# Bounds from the two-particle reduced Hamiltonian: 8 electrons in 6 orbitals of formyl fluoride with its O–C bond stretched to 1.55 Å

Formyl fluoride (CHFO, SMILES O=CF), with its O–C bond stretched from 1.17 to 1.55 Å. It lies in the xy plane. Bond lengths in Å: C–H 1.10. We keep 8 electrons in 6 localized RHF/cc-pVDZ orbitals, and freeze the other 16. Filled in the mean field: 1 = s(O), 2 = σ(C–H), 3 = πz(O–C), 4 = p(O). Empty: 5 = πz*(O–C), 6 = σ*(C–H). Only the repulsion integrals that round to at least 20 millihartree in size are kept, and the mean field of the others is included in h.

H = Σ h_pq E_pq + ½ Σ (pq|rs) (E_pq E_rs − δ_qr E_ps), where E_pq = a†_p↑ a_q↑ + a†_p↓ a_q↓. It is defined by these rounded integrals, in units of 10 millihartree, with h_pq = h_qp and (pq|rs) = (qp|rs) = (rs|pq). Any others are zero.
h11 = −485, h22 = −317, h33 = −399, h44 = −425, h55 = −308, h66 = −222, h16 = −6, h24 = −3, h26 = −27, h35 = −60, h46 = 14
(11|11) = 84, (11|22) = 24, (11|33) = 64, (11|44) = 73, (11|55) = 39, (11|66) = 24, (22|22) = 73, (22|33) = 30, (22|44) = 26, (22|55) = 46, (22|66) = 65, (33|33) = 60, (33|44) = 60, (33|55) = 43, (33|66) = 29, (44|44) = 75, (44|55) = 39, (44|66) = 26, (55|55) = 53, (55|66) = 44, (66|66) = 63
(13|13) = 10, (14|14) = 14, (15|15) = 4, (25|25) = 4, (26|26) = 15, (34|34) = 3, (35|35) = 13, (56|56) = 3
(11|16) = 2, (11|26) = 3, (11|35) = 20, (11|46) = −5, (22|26) = 3, (22|35) = −10, (22|46) = 2, (33|26) = 5, (33|35) = 13, (33|46) = −3, (44|16) = 2, (44|26) = 4, (44|35) = 16, (44|46) = −4, (55|26) = 11, (55|35) = −5, (66|35) = −8, (66|46) = 2
(13|15) = 6, (14|16) = −2, (23|25) = −2, (25|56) = 3, (26|35) = −3, (35|46) = −2

Proved bounds are rounded outwards, and the gaps between them come from the printed numbers. Means, estimates and other approximate numbers below are rounded one at a time, so a list of them can miss its exact total in the last digit, and one that shows as zero may just be small. The bounds and gains that are used to compare choices come from unrounded coefficients, so a proof with rounded ones can differ from them. Choices that are combined are tuned again together, so their gains do not simply add.

The aim is to bound the lowest energy E of 8 electrons from below, with a proof that diagonalizes only a two-particle matrix.

## A trial state

H is small enough to diagonalize numerically, so we use the ground state and its energy to choose a short trial state, allowing up to nine configurations and 36 determinants in all. For an upper bound, mix these configurations, where |22↑2↓0⟩ means a†_1↑ a†_1↓ a†_2↑ a†_2↓ a†_3↑ a†_4↑ a†_4↓ a†_5↓ acting on the vacuum, and so on:
φ1 = |222200⟩
φ2 = |220220⟩
φ3 = |22↑2↓0⟩ − |22↓2↑0⟩
φ4 = |202202⟩
φ5 = |2↑↑2↓↓⟩ − 2|2↑↓2↑↓⟩ + |2↑↓2↓↑⟩ + |2↓↑2↑↓⟩ − 2|2↓↑2↓↑⟩ + |2↓↓2↑↑⟩
φ6 = |200222⟩
φ7 = |22↑↑↓↓⟩ − |22↑↓↓↑⟩ − |22↓↑↑↓⟩ + |22↓↓↑↑⟩
φ8 = |20↑2↓2⟩ − |20↓2↑2⟩
φ9 = |202220⟩
The determinant |222200⟩ has the energy −2·485 − 2·317 − 2·399 − 2·425 + 84 + 73 + 60 + 75 + 4·24 + 4·64 + 4·73 + 4·30 + 4·26 + 4·60 − 2·10 − 2·14 − 2·3 = −1906. By the Slater–Condon rules, the lower triangle of ⟨φi|H + 1906|φj⟩ is
φ1: 0
φ2: 13, 65
φ3: 2, −34, 64
φ4: 15, 0, 0, 176
φ5: −18, −18, 36, −18, 1422
φ6: 0, 15, 0, 13, −18, 239
φ7: 8, 8, −12, 0, −18, 0, 556
φ8: 0, 0, 30, 6, 0, −30, 0, 414
φ9: 4, 0, 4, 3, 0, 0, 0, 0, 128
Take ψ = 100 φ1 − 26 φ2 − 16 φ3 − 8 φ4 + φ5 + 2 φ6 − φ7 + φ8 − 2 φ9. Then ⟨ψ|H + 1906|ψ⟩ = −60372 and ⟨ψ|ψ⟩ = 11278, so E ≤ −1906 − 60372/11278 ≤ −1911.35.

## Putting every pair in the lowest pair state

Each of N particles belongs to N − 1 pairs, so H is the sum over all pairs of M/(N − 1), where M = h(1) + h(2) + (N − 1) v(1, 2) is Coleman's reduced Hamiltonian for two particles, and v is the repulsion. If M's lowest eigenvalue is m, then M − m is a sum of projectors on pair states, each of which contributes the square of an operator that removes a pair. There are N(N − 1)/2 pairs, so E ≥ N m/2.

Write s12 for the singlet pair state of orbitals 1 and 2, t12 for their triplets, and so on. The diagonal of M is 2 h_pp + (N − 1)(pp|pp) for s_pp, and h_pp + h_qq + (N − 1)((pp|qq) ± (pq|pq)) for s_pq and t_pq. All eigenvalues below include the off-diagonal elements too, and were bounded in exact arithmetic.

With N = 8 electrons, the diagonal is
s11 −382, s12 −634, s13 −366, s14 −301, s15 −492, s16 −539, s22 −123, s23 −506, s24 −560, s25 −275, s26 21, s33 −378, s34 −383, s35 −315, s36 −418, s44 −325, s45 −460, s46 −465, s55 −245, s56 −201, s66 −3
t12 −634, t13 −506, t14 −497, t15 −548, t16 −539, t23 −506, t24 −560, t25 −331, t26 −189, t34 −425, t35 −497, t36 −418, t45 −460, t46 −465, t56 −243
Its lowest singlet and triplet eigenvalues are at least −634.53 and −634.55, so E ≥ −4·634.55 = −2538.2.

The same can be done with the 4 holes. The completely filled state has the energy −1508. Holes repel each other as electrons do, and their one-particle matrix is minus the Fock matrix of that state, h′_pq = −h_pq − Σ_r (2 (pq|rr) − (pr|rq)):
h′11 = −19, h′22 = −119, h′33 = −87, h′44 = −81, h′55 = −143, h′66 = −199, h′24 = 3, h′26 = −19, h′35 = 20, h′46 = −2

With N = 4 holes, the diagonal is
s11 214, s12 −66, s13 116, s14 161, s15 −33, s16 −146, s22 −19, s23 −116, s24 −122, s25 −112, s26 −78, s33 6, s34 21, s35 −62, s36 −199, s44 63, s45 −107, s46 −202, s55 −127, s56 −201, s66 −209
t12 −66, t13 56, t14 77, t15 −57, t16 −146, t23 −116, t24 −122, t25 −136, t26 −168, t34 3, t35 −140, t36 −199, t45 −107, t46 −202, t56 −219
Its lowest singlet and triplet eigenvalues are at least −225.33 and −221.02, so E ≥ −1508 − 2·225.33 = −1958.66.

Holes do better, so go on with holes. The bound is still about 47.3 below the upper bound.

## Limits on how the pairs can be distributed

From now on let s12 and t12 also stand for the mean numbers of hole pairs in those states, and n1 for the mean number of holes in orbital 1. Counting pairs gives 3 n1 = 2 s11 + Σ_q (s1q + t1q), over q ≠ 1. The bound lets all 6 pairs sit in one state, which fermions can't do. None of these quantities can be negative:
- 3 − Σ s, summed over all singlet states, which is half the excess of the total spin squared over its least value.
- 1 − n_p + s_pp, 2 − n_p − n_q + 2 s_pq and 6 − 3 n_p − 3 n_q + 2 t_pq, from squaring the operators that add a pair of holes (the D condition).
- n_p − 2 s_pp, n_p + s_pq − t_pq and 3 n_p − 3 s_pq − t_pq, from squaring the operators that flip a spin in p, or move a particle from p to q without or with a spin matrix (the G condition).
Subtracting any positive multiples of them from H only lowers it, and changes only the diagonal of M and a constant. Subtracting x s_pq or x t_pq lowers that element by 3x, and subtracting x n_p lowers each element by x for each of its particles in p.

Optimizing all 103 quantities together shows that they could raise the bound to about −1925.84 (computed, not proved), and we look for a short proof that comes close to that. We add a few quantities at a time, and stop when the rest would close little of the gap to the upper bound.

## Round 1

The bound so far would be reached by about these numbers of pairs, after sharing out any under 0.1 among the rest:
s22 = 0.21, s26 = 0.16, s46 = 0.44, s66 = 5.19
They imply n ≈ (0.00, 0.19, 0.00, 0.15, 0.00, 3.66), against (0.00, 0.01, 0.17, 0.00, 1.83, 1.99) in ψ. That puts more than two holes in orbital 6. By itself a quantity can help only if it is negative for these numbers, and it can be used most heavily if it is nearly zero in ψ. Each table has a selection of the quantities not yet subtracted. Of those that are clearly negative, it has up to seven that are most negative compared with their effect on M, and any with Σ s. Of those that are clearly positive, it has the one that is smallest in ψ. The last column is what each quantity would add alone, with the best multiples (computed, not proved).

| quantity | for these numbers | in ψ | gain |
| --- | --- | --- | --- |
| 3 − Σ s | −3.00 | 0.00 | 4.3 |
| n6 − 2 s66 | −6.72 | 0.00 | 6.6 |
| 6 − 3 n1 − 3 n6 + 2 t16 | −4.98 | 0.04 | 8.5 |
| 6 − 3 n2 − 3 n6 + 2 t26 | −5.56 | 0.00 | 8.6 |
| n4 + s34 − t34 | 0.15 | 0.00 | 0.0 |
| 6 − 3 n3 − 3 n6 + 2 t36 | −4.98 | 0.04 | 8.1 |
| 6 − 3 n4 − 3 n6 + 2 t46 | −5.42 | 0.04 | 8.5 |
| 6 − 3 n5 − 3 n6 + 2 t56 | −4.98 | 0.00 | 4.0 |

Optimizing these together, and leaving out those that add little, leads us to subtract
1.7(6 − 3 n2 − 3 n6 + 2 t26)

This leaves the constant 10.2 to pay, and the diagonal of M becomes
s11 214, s12 −60.9, s13 116, s14 161, s15 −33, s16 −140.9, s22 −8.8, s23 −110.9, s24 −116.9, s25 −106.9, s26 −67.8, s33 6, s34 21, s35 −62, s36 −193.9, s44 63, s45 −107, s46 −196.9, s55 −127, s56 −195.9, s66 −198.8
t12 −60.9, t13 56, t14 77, t15 −57, t16 −140.9, t23 −110.9, t24 −116.9, t25 −130.9, t26 −168, t34 3, t35 −140, t36 −193.9, t45 −107, t46 −196.9, t56 −213.9
Its lowest singlet and triplet eigenvalues are at least −215.7 and −215.93, so E ≥ −1508 − 2·215.93 − 10.2 = −1950.06.

## Round 2

The bound so far would be reached by about these numbers of pairs, after sharing out any under 0.1 among the rest:
t36 = 0.24, t56 = 5.76
They imply n ≈ (0.00, 0.00, 0.08, 0.00, 1.92, 2.00).

| quantity | for these numbers | in ψ | gain |
| --- | --- | --- | --- |
| 3 − Σ s | 3.00 | 0.00 | 0.0 |
| 1 − n5 + s55 | −0.92 | 0.06 | 11.8 |
| 1 − n6 + s66 | −1.00 | 0.01 | 19.2 |
| 2 − n3 − n6 + 2 s36 | −0.08 | 0.01 | 0.3 |
| n3 + s36 − t36 | −0.16 | 0.00 | 0.4 |
| 2 − n5 − n6 + 2 s56 | −1.92 | 0.00 | 4.5 |
| n5 + s56 − t56 | −3.84 | 0.01 | 8.9 |
| n6 + s56 − t56 | −3.76 | 0.17 | 8.7 |

Optimizing these together with the ones subtracted earlier, and leaving out those that add little, leads us to subtract, in all,
15.3(1 − n6 + s66) + 15.2(6 − 3 n2 − 3 n6 + 2 t26) + 2.3(n5 + s56 − t56)

This leaves the constant 106.5 to pay, and the diagonal of M becomes
s11 214, s12 −20.4, s13 116, s14 161, s15 −35.3, s16 −85.1, s22 72.2, s23 −70.4, s24 −76.4, s25 −68.7, s26 28.5, s33 6, s34 21, s35 −64.3, s36 −138.1, s44 63, s45 −109.3, s46 −141.1, s55 −131.6, s56 −149.3, s66 −133.1
t12 −20.4, t13 56, t14 77, t15 −59.3, t16 −85.1, t23 −70.4, t24 −76.4, t25 −92.7, t26 −152.7, t34 3, t35 −142.3, t36 −138.1, t45 −109.3, t46 −141.1, t56 −153.5
Its lowest singlet and triplet eigenvalues are at least −156.18 and −156.08, so E ≥ −1508 − 2·156.18 − 106.5 = −1926.86.

## Where the slack is

As we saw, all the quantities together give about −1925.84. They only change the diagonal of M. The full D, Q and G conditions, whose squares also mix different orbitals, would give about −1911.81 with the same limit on the spin (both computed, not proved).

The lower bound is at most 15.51 below the upper bound. Evaluating each nonnegative part in ψ shows where that slack lies.

| part | slack |
| --- | --- |
| 15.3(1 − n6 + s66) | 0.09 |
| 15.2(6 − 3 n2 − 3 n6 + 2 t26) | 0.02 |
| 2.3(n5 + s56 − t56) | 0.03 |
| the pairs above the lowest eigenvalue of M | 15.36 |
| rounding of the total and of the rows above | 0.01 |

## Result

So −1926.86 ≤ E ≤ −1911.35 is proved for this Hamiltonian. The window is 15.51 wide (about 155 millihartree). Diagonalizing in floating point gives E ≈ −1911.56, which isn't part of the proof.

# The same method for 7 electrons in 6 orbitals of the radical [CH2]C=N[SiH3] with its H5–C1–C2–N dihedral at 0°

The radical C₂H₆NSi (SMILES [CH2]C=N[SiH3], with its heavy atoms numbered from the left), turned about its C1–C2 bond so that the dihedral H5–C1–C2–N is 0° (from 180°). Bond lengths in Å: C1–C2 1.37; C1–H6 1.08. We keep 7 electrons in 6 localized ROHF/6-31G orbitals of the doublet, and freeze the other 32. Filled in the mean field: 1 = σ(C1–C2), 2 = σ(C1–H6), 3 = sp(N). Half filled: 4 = p(C1) − p(N). Empty: 5 = σ*(C1–H6), 6 = σ*(C1–C2). Only the repulsion integrals that round to at least 20 millihartree in size are kept, and the mean field of the others is included in h.

H = Σ h_pq E_pq + ½ Σ (pq|rs) (E_pq E_rs − δ_qr E_ps), where E_pq = a†_p↑ a_q↑ + a†_p↓ a_q↓. It is defined by these rounded integrals, in units of 5 millihartree, with h_pq = h_qp and (pq|rs) = (qp|rs) = (rs|pq). Any others are zero.
h11 = −688, h22 = −594, h33 = −474, h44 = −516, h55 = −413, h66 = −441, h12 = −26, h13 = −9, h15 = −11, h16 = −32, h23 = 2, h25 = −67, h26 = −14, h35 = −4, h36 = 1, h56 = −7
(11|11) = 150, (11|22) = 82, (11|33) = 56, (11|44) = 89, (11|55) = 84, (11|66) = 134, (22|22) = 139, (22|33) = 35, (22|44) = 82, (22|55) = 129, (22|66) = 84, (33|33) = 140, (33|44) = 58, (33|55) = 37, (33|66) = 57, (44|44) = 87, (44|55) = 81, (44|66) = 87, (55|55) = 130, (55|66) = 86, (66|66) = 130
(14|14) = 7, (15|15) = 4, (16|16) = 30, (24|24) = 6, (25|25) = 32, (26|26) = 4, (45|45) = 4, (46|46) = 4, (56|56) = 4
(11|25) = 21, (11|26) = 7, (11|36) = −5, (22|12) = 5, (22|15) = 6, (22|16) = 17, (33|16) = −7, (33|25) = 5, (33|35) = 4, (33|36) = 8, (44|16) = 13, (44|25) = 17, (55|15) = 4, (55|16) = 19, (55|36) = −4, (66|25) = 21, (66|26) = 5, (66|36) = −5
(14|24) = 4, (14|46) = 5, (15|56) = 4, (16|25) = 8, (24|45) = 4, (26|56) = 4

The aim is to bound the lowest energy E of 7 electrons from below, with a proof that diagonalizes only a two-particle matrix.

## A trial state

H is small enough to diagonalize numerically, so we use the ground state and its energy to choose a short trial state, allowing up to nine configurations and 36 determinants in all. For an upper bound, mix these configurations, where |↑22↓0↑⟩ means a†_1↑ a†_2↑ a†_2↓ a†_3↑ a†_3↓ a†_4↓ a†_6↑ acting on the vacuum, and so on:
φ1 = |222↑00⟩
φ2 = |202↑20⟩
φ3 = |022↑02⟩
φ4 = |↑↑2↑↓↓⟩ − |↑↓2↑↑↓⟩ − |↓↑2↑↓↑⟩ + |↓↓2↑↑↑⟩
φ5 = |↑22↑0↓⟩ − 2|↑22↓0↑⟩ + |↓22↑0↑⟩
The determinant |222↑00⟩ has the energy −2·688 − 2·594 − 2·474 − 516 + 150 + 139 + 140 + 4·82 + 4·56 + 2·89 + 4·35 + 2·82 + 2·58 − 7 − 6 = −2462. By the Slater–Condon rules, the lower triangle of ⟨φi|H + 2462|φj⟩ is
φ1: 0
φ2: 32, 361
φ3: 30, 0, 477
φ4: 32, 32, 32, 1886
φ5: −15, 0, 15, 0, 1281
Take ψ = 100 φ1 − 9 φ2 − 6 φ3 − φ4 + φ5. Then ⟨ψ|H + 2462|ψ⟩ = −52640 and ⟨ψ|ψ⟩ = 10127, so E ≤ −2462 − 52640/10127 ≤ −2467.19.

## Putting every pair in the lowest pair state

All eigenvalues below include the off-diagonal elements too, and were bounded in exact arithmetic.

With N = 7 electrons, the diagonal is
s11 −476, s12 −790, s13 −826, s14 −628, s15 −573, s16 −145, s22 −354, s23 −858, s24 −582, s25 −41, s26 −507, s33 −108, s34 −642, s35 −665, s36 −573, s44 −510, s45 −419, s46 −411, s55 −46, s56 −314, s66 −102
t12 −790, t13 −826, t14 −712, t15 −621, t16 −505, t23 −858, t24 −654, t25 −425, t26 −555, t34 −642, t35 −665, t36 −573, t45 −467, t46 −459, t56 −362
Its lowest singlet and triplet eigenvalues are at least −888.93 and −889.39, so E ≥ −3.5·889.39 = −3112.865.

The same can be done with the 5 holes. The completely filled state has the energy −942. Holes repel each other as electrons do, and their one-particle matrix is minus the Fock matrix of that state, h′_pq = −h_pq − Σ_r (2 (pq|rr) − (pr|rq)):
h′11 = −311, h′22 = −327, h′33 = −152, h′44 = −344, h′55 = −507, h′66 = −543, h′12 = 25, h′13 = 9, h′15 = −5, h′16 = −43, h′23 = −2, h′25 = −53, h′26 = −5, h′36 = 14, h′56 = 7

With N = 5 holes, the diagonal is
s11 −22, s12 −310, s13 −239, s14 −271, s15 −466, s16 −198, s22 −98, s23 −339, s24 −319, s25 −190, s26 −518, s33 256, s34 −264, s35 −511, s36 −467, s44 −340, s45 −511, s46 −523, s55 −494, s56 −690, s66 −566
t12 −310, t13 −239, t14 −327, t15 −498, t16 −438, t23 −339, t24 −367, t25 −446, t26 −550, t34 −264, t35 −511, t36 −467, t45 −543, t46 −555, t56 −722
Its lowest singlet and triplet eigenvalues are at least −710.85 and −726.33, so E ≥ −942 − 2.5·726.33 = −2757.825.

Holes do better, so go on with holes. The bound is still about 290.6 below the upper bound.

## Limits on how the pairs can be distributed

From now on let s12 and t12 also stand for the mean numbers of hole pairs in those states, and n1 for the mean number of holes in orbital 1. Counting pairs gives 4 n1 = 2 s11 + Σ_q (s1q + t1q), over q ≠ 1. The bound lets all 10 pairs sit in one state, which fermions can't do. None of these quantities can be negative:
- 4 − Σ s, summed over all singlet states, which is half the excess of the total spin squared over its least value.
- 1 − n_p + s_pp, 2 − n_p − n_q + 2 s_pq and 6 − 3 n_p − 3 n_q + 2 t_pq, from squaring the operators that add a pair of holes (the D condition).
- n_p − 2 s_pp, n_p + s_pq − t_pq and 3 n_p − 3 s_pq − t_pq, from squaring the operators that flip a spin in p, or move a particle from p to q without or with a spin matrix (the G condition).
Subtracting x s_pq or x t_pq lowers that element by 4x, and subtracting x n_p lowers each element by x for each of its particles in p.

Optimizing all 103 quantities together shows that they could raise the bound to about −2514.10 (computed, not proved), and we look for a short proof that comes close to that.

## Round 1

The bound so far would be reached by about these numbers of pairs, after sharing out any under 0.1 among the rest:
t56 = 10
They imply n ≈ (0.00, 0.00, 0.00, 0.00, 2.50, 2.50), against (0.01, 0.02, 0.00, 1.00, 1.98, 1.99) in ψ. That puts more than two holes in orbitals 5 and 6. The last column is what each quantity would add alone, with the best multiples (computed, not proved).

| quantity | for these numbers | in ψ | gain |
| --- | --- | --- | --- |
| 4 − Σ s | 4.00 | 0.00 | 0.0 |
| 1 − n5 + s55 | −1.50 | 0.01 | 91.7 |
| 1 − n6 + s66 | −1.50 | 0.00 | 62.0 |
| 2 − n5 − n6 + 2 s56 | −3.00 | 0.00 | 6.1 |
| n5 + s56 − t56 | −7.50 | 0.01 | 15.0 |
| 3 n5 − 3 s56 − t56 | −2.50 | 0.02 | 65.4 |
| n6 + s56 − t56 | −7.50 | 0.02 | 15.0 |
| 3 n6 − 3 s56 − t56 | −2.50 | 0.05 | 43.3 |

Optimizing these together, and leaving out those that add little, leads us to subtract
10.1(4 − Σ s) + 51.4(2 − n5 − n6 + 2 s56) + 29(3 n5 − 3 s56 − t56) + 16.7(3 n6 − 3 s56 − t56)

This leaves the constant 143.2 to pay, and the diagonal of M becomes
s11 18.4, s12 −269.6, s13 −198.6, s14 −230.6, s15 −461.2, s16 −156.3, s22 −57.6, s23 −298.6, s24 −278.6, s25 −185.2, s26 −476.3, s33 296.4, s34 −223.6, s35 −506.2, s36 −425.3, s44 −299.6, s45 −506.2, s46 −481.3, s55 −524.8, s56 −546.7, s66 −523
t12 −310, t13 −239, t14 −327, t15 −533.6, t16 −436.7, t23 −339, t24 −367, t25 −481.6, t26 −548.7, t34 −264, t35 −546.6, t36 −465.7, t45 −578.6, t46 −553.7, t56 −573.5
Its lowest singlet and triplet eigenvalues are at least −583.63 and −583.63, so E ≥ −942 − 2.5·583.63 − 143.2 = −2544.275.

## Round 2

The bound so far would be reached by about these numbers of pairs, after sharing out any under 0.1 among the rest:
s26 = 0.38, s55 = 1.76, s56 = 1.07, s66 = 0.72, t15 = 0.59, t16 = 0.11, t26 = 2.28, t56 = 3.09
They imply n ≈ (0.18, 0.67, 0.00, 0.00, 2.07, 2.09).

| quantity | for these numbers | in ψ | gain |
| --- | --- | --- | --- |
| 1 − n4 + s44 | 1.00 | 0.00 | 0.0 |
| n5 − 2 s55 | −1.45 | 0.00 | 1.4 |
| 1 − n6 + s66 | −0.37 | 0.00 | 0.5 |
| 6 − 3 n1 − 3 n6 + 2 t16 | −0.58 | 0.00 | 1.5 |
| 2 − n2 − n5 + 2 s25 | −0.73 | 0.00 | 6.2 |
| 6 − 3 n2 − 3 n5 + 2 t25 | −2.20 | 0.00 | 6.1 |
| n2 + s26 − t26 | −1.24 | 0.00 | 1.3 |
| 3 n2 − 3 s26 − t26 | −1.43 | 0.00 | 4.0 |

Optimizing these together with the ones subtracted earlier, and leaving out those that add little, leads us to subtract, in all,
18.7(6 − 3 n1 − 3 n6 + 2 t16) + 12.5(6 − 3 n2 − 3 n5 + 2 t25) + 3.7(3 n2 − 3 s26 − t26) + 36.8(2 − n5 − n6 + 2 s56) + 18.9(3 n5 − 3 s56 − t56) + 16.8(3 n6 − 3 s56 − t56)

This leaves the constant 260.8 to pay, and the diagonal of M becomes
s11 90.2, s12 −227.5, s13 −182.9, s14 −214.9, s15 −392.3, s16 −99.4, s22 −45.2, s23 −312.6, s24 −292.6, s25 −146, s26 −404.7, s33 256, s34 −264, s35 −493.4, s36 −424.5, s44 −340, s45 −493.4, s46 −480.5, s55 −458.8, s56 −495.9, s66 −481
t12 −227.5, t13 −182.9, t14 −270.9, t15 −424.3, t16 −489, t23 −312.6, t24 −340.6, t25 −502, t26 −466.3, t34 −264, t35 −493.4, t36 −424.5, t45 −525.4, t46 −512.5, t56 −519.1
Its lowest singlet and triplet eigenvalues are at least −528.7 and −528.72, so E ≥ −942 − 2.5·528.72 − 260.8 = −2524.6.

## Round 3

This round allows every quantity subtracted earlier, including any since left out. With those, the best bound would be reached by about these numbers of pairs, after sharing out any under 0.1 among the rest:
s15 = 0.17, s55 = 0.51, s56 = 1.03, s66 = 1.55, t16 = 0.17, t25 = 0.17, t26 = 0.17, t45 = 2.56, t46 = 0.55, t56 = 3.12
They imply n ≈ (0.09, 0.09, 0.00, 0.78, 2.02, 2.04).

| quantity | for these numbers | in ψ | gain |
| --- | --- | --- | --- |
| 1 − n4 + s44 | 0.22 | 0.00 | 0.0 |
| 1 − n5 + s55 | −0.51 | 0.01 | 0.9 |
| n6 − 2 s66 | −1.07 | 0.00 | 2.1 |
| 2 − n4 − n5 + 2 s45 | −0.80 | 0.01 | 2.4 |
| n4 + s45 − t45 | −1.78 | 0.01 | 3.9 |
| n5 + s45 − t45 | −0.54 | 0.99 | 0.1 |
| 2 − n4 − n6 + 2 s46 | −0.81 | 0.00 | 3.5 |
| 6 − 3 n4 − 3 n6 + 2 t46 | −1.34 | 0.01 | 0.8 |

Optimizing these together with the ones subtracted earlier, and leaving out those that add little, leads us to subtract, in all,
5.4(n6 − 2 s66) + 12.3(6 − 3 n1 − 3 n6 + 2 t16) + 11.6(6 − 3 n2 − 3 n5 + 2 t25) + 5.8(3 n2 − 3 s26 − t26) + 3.8(2 − n4 − n5 + 2 s45) + 3.3(2 − n4 − n6 + 2 s46) + 42.1(2 − n5 − n6 + 2 s56) + 22.5(3 n5 − 3 s56 − t56) + 18.6(3 n6 − 3 s56 − t56)

This leaves the constant 241.8 to pay, and the diagonal of M becomes
s11 51.8, s12 −255.7, s13 −202.1, s14 −227, s15 −415.9, s16 −140, s22 −63.2, s23 −321.6, s24 −294.5, s25 −159.4, s26 −409.9, s33 256, s34 −256.9, s35 −497.8, s36 −445.9, s44 −325.8, s45 −521.1, s46 −521.2, s55 −467.6, s56 −499.3, s66 −480.6
t12 −255.7, t13 −202.1, t14 −283, t15 −447.9, t16 −478.4, t23 −321.6, t24 −342.5, t25 −508.2, t26 −488.3, t34 −256.9, t35 −497.8, t36 −445.9, t45 −522.7, t46 −526.8, t56 −523.3
Its lowest singlet and triplet eigenvalues are at least −533.85 and −533.86, so E ≥ −942 − 2.5·533.86 − 241.8 = −2518.45.

## Where the slack is

As we saw, all the quantities together give about −2514.10. They only change the diagonal of M. The full D, Q and G conditions, whose squares also mix different orbitals, would give about −2468.38 with the same limit on the spin (both computed, not proved).

The lower bound is at most 51.26 below the upper bound.

| part | slack |
| --- | --- |
| 5.4(n6 − 2 s66) | 0.01 |
| 12.3(6 − 3 n1 − 3 n6 + 2 t16) | 0.01 |
| 11.6(6 − 3 n2 − 3 n5 + 2 t25) | 0.00 |
| 5.8(3 n2 − 3 s26 − t26) | 0.00 |
| 3.8(2 − n4 − n5 + 2 s45) | 0.03 |
| 3.3(2 − n4 − n6 + 2 s46) | 0.02 |
| 42.1(2 − n5 − n6 + 2 s56) | 0.01 |
| 22.5(3 n5 − 3 s56 − t56) | 0.53 |
| 18.6(3 n6 − 3 s56 − t56) | 0.90 |
| the pairs above the lowest eigenvalue of M | 49.74 |
| rounding of the total and of the rows above | 0.01 |

## Result

So −2518.45 ≤ E ≤ −2467.19 is proved for this Hamiltonian. The window is 51.26 wide (about 256 millihartree). Diagonalizing in floating point gives E ≈ −2467.59, which isn't part of the proof.